Four-photon Rabi model with a Stark term and a Kerr term: lowest level of a sector

A doublet (σz = ±1, σ₊ = σ₋† = |↑⟩⟨↓|) couples to an untruncated oscillator a. In units of a's quantum,
H = a†a + 0.1σz + 0.25σz a†a + 0.5a†²a² + 0.05(a⁴ + a†⁴)(σ₊ + σ₋).
Enclose the lowest energy E among the states that H connects to |0,↓⟩ (no quanta).

Bounds are rounded outwards (lower ones down, upper ones up). Gaps, misses and percentage errors come from the printed numbers.

a⁴σ₊ annihilates |0,↓⟩, and a†⁴σ₊ and a†⁴σ₋ alternately generate |0,↓⟩, |4,↑⟩, |8,↓⟩, |12,↑⟩, |16,↓⟩, …. In this chain d(n) = ⟨n|H|n⟩ and β(n) = ⟨n−1|H|n⟩², counting sites from 0.
|8j,↓⟩: d(2j) = 8j − 0.1 − 0.25(8j) + 0.5(8j)(8j−1) = 32j² + 2j − 0.1, β(2j) = 0.0025(8j)(8j−1)(8j−2)(8j−3).
|8j+4,↑⟩: d(2j+1) = (8j+4) + 0.1 + 0.25(8j+4) + 0.5(8j+4)(8j+3) = 32j² + 38j + 11.1, β(2j+1) = 0.0025(8j+4)(8j+3)(8j+2)(8j+1).
Thus d = −0.1, 11.1, 33.9, 81.1, 131.9, 215.1, 293.9, 413.1, … and β = 0, 0.06, 4.2, 29.7, 109.2, 290.7, 637.56, 1228.5, ….

For any weight q > 0, a link can lower the energy by at most qψ(n)² + (β/q)ψ(n−1)², by a completed square. So H ≥ diag R, with R(n) = d(n) − q(n) − β(n+1)/q(n+1) and q(0) = 0. The weights q(2j) = 0.4(8j)(8j−1) and q(2j+1) = 0.4(8j+4)(8j+3) give
R(2j) = 32j² + 2j − 0.1 − 0.4(8j)(8j−1) − 0.00625(8j+2)(8j+1) = 6j² + 5.05j − 0.1125,
R(2j+1) = 32j² + 38j + 11.1 − 0.4(8j+4)(8j+3) − 0.00625(8j+6)(8j+5) = 6j² + 15.05j + 6.1125.
So R = −0.1125, 6.1125, 10.9375, 27.1625, 33.9875, … and E ≥ R(0) = −0.1125.

Now keep sites 0 to 3 exact. Beyond site 3, R(n) ≥ R(4) = 33.9875 ≥ x = −0.1056, so there the pivots of H − x, eliminated inwards by p(n) = d(n) − x − β(n+1)/p(n+1), are at least q(n). From q(4) = 96, rounding down:
p(3): 81.2056 − 109.2/96 → 80.0681
p(2): 34.0056 − 29.7/80.0681 → 33.6346
p(1): 11.2056 − 4.2/33.6346 → 11.0807
p(0): 0.0056 − 0.06/11.0807 → 0.0001
All are positive, so E ≥ −0.1056. The state ψ = (50, −1) has Σψ² = 2501 and Σdψ² = −250 + 11.1 = −238.9, and the links subtract 2(50√0.06) ≥ 24.49, so ⟨H⟩ ≤ (−238.9 − 24.49)/2501 ≤ −0.1053.

The coupling lowers the level by S = d(0) − E ≈ 0.00541. Each row is a separate certificate, whose pivots keep more digits than the worked ones.
last site kept | lower (pivots) | upper (chain cut there) | gap/S | time
1 | −0.105446 | −0.105354 | 0.017 | 5 ms
2 | −0.1054153 | −0.1054142 | 2.0e-4 | 6 ms
3 | −0.1054148971 | −0.1054148876 | 1.8e-6 | 5 ms

The bound −0.1125 misses by 131% of S, of which 43% is ⟨R⟩ − R(0) and 57% the dropped squares. Uncertified, ⟨a†a⟩ ≈ 0.00197 and ⟨σz⟩ ≈ −0.999.

Second-order perturbation theory about site 0 gives −0.1 − 0.06/11.2 ≈ −0.10535714, which is too high by 1.1% of S. Fourth order adds (0.06/11.2²)(0.06/11.2 − 4.2/34) ≈ −0.00005652, and the sum, −0.10541366, is too high by 0.023% of S. Without the odd links (rotating-wave approximation) the lowest level is the unpaired |0,↓⟩, at −0.1, which is too high by 100% of S.

With the couplings scaled by λ, new round weights, and the miss and S taken from each row's upper bound:
λ | bound from the least R | E | its miss/S
0.25 | −0.101250 | [−0.100336, −0.100335] | 273%
0.5 | −0.10500 | [−0.10135, −0.10134] | 273%
1.5 | −0.1375 | [−0.1124, −0.1123] | 205%
2 | −0.1500 | [−0.1225, −0.1224] | 123%
3 | −0.2125 | [−0.1540, −0.1539] | 109%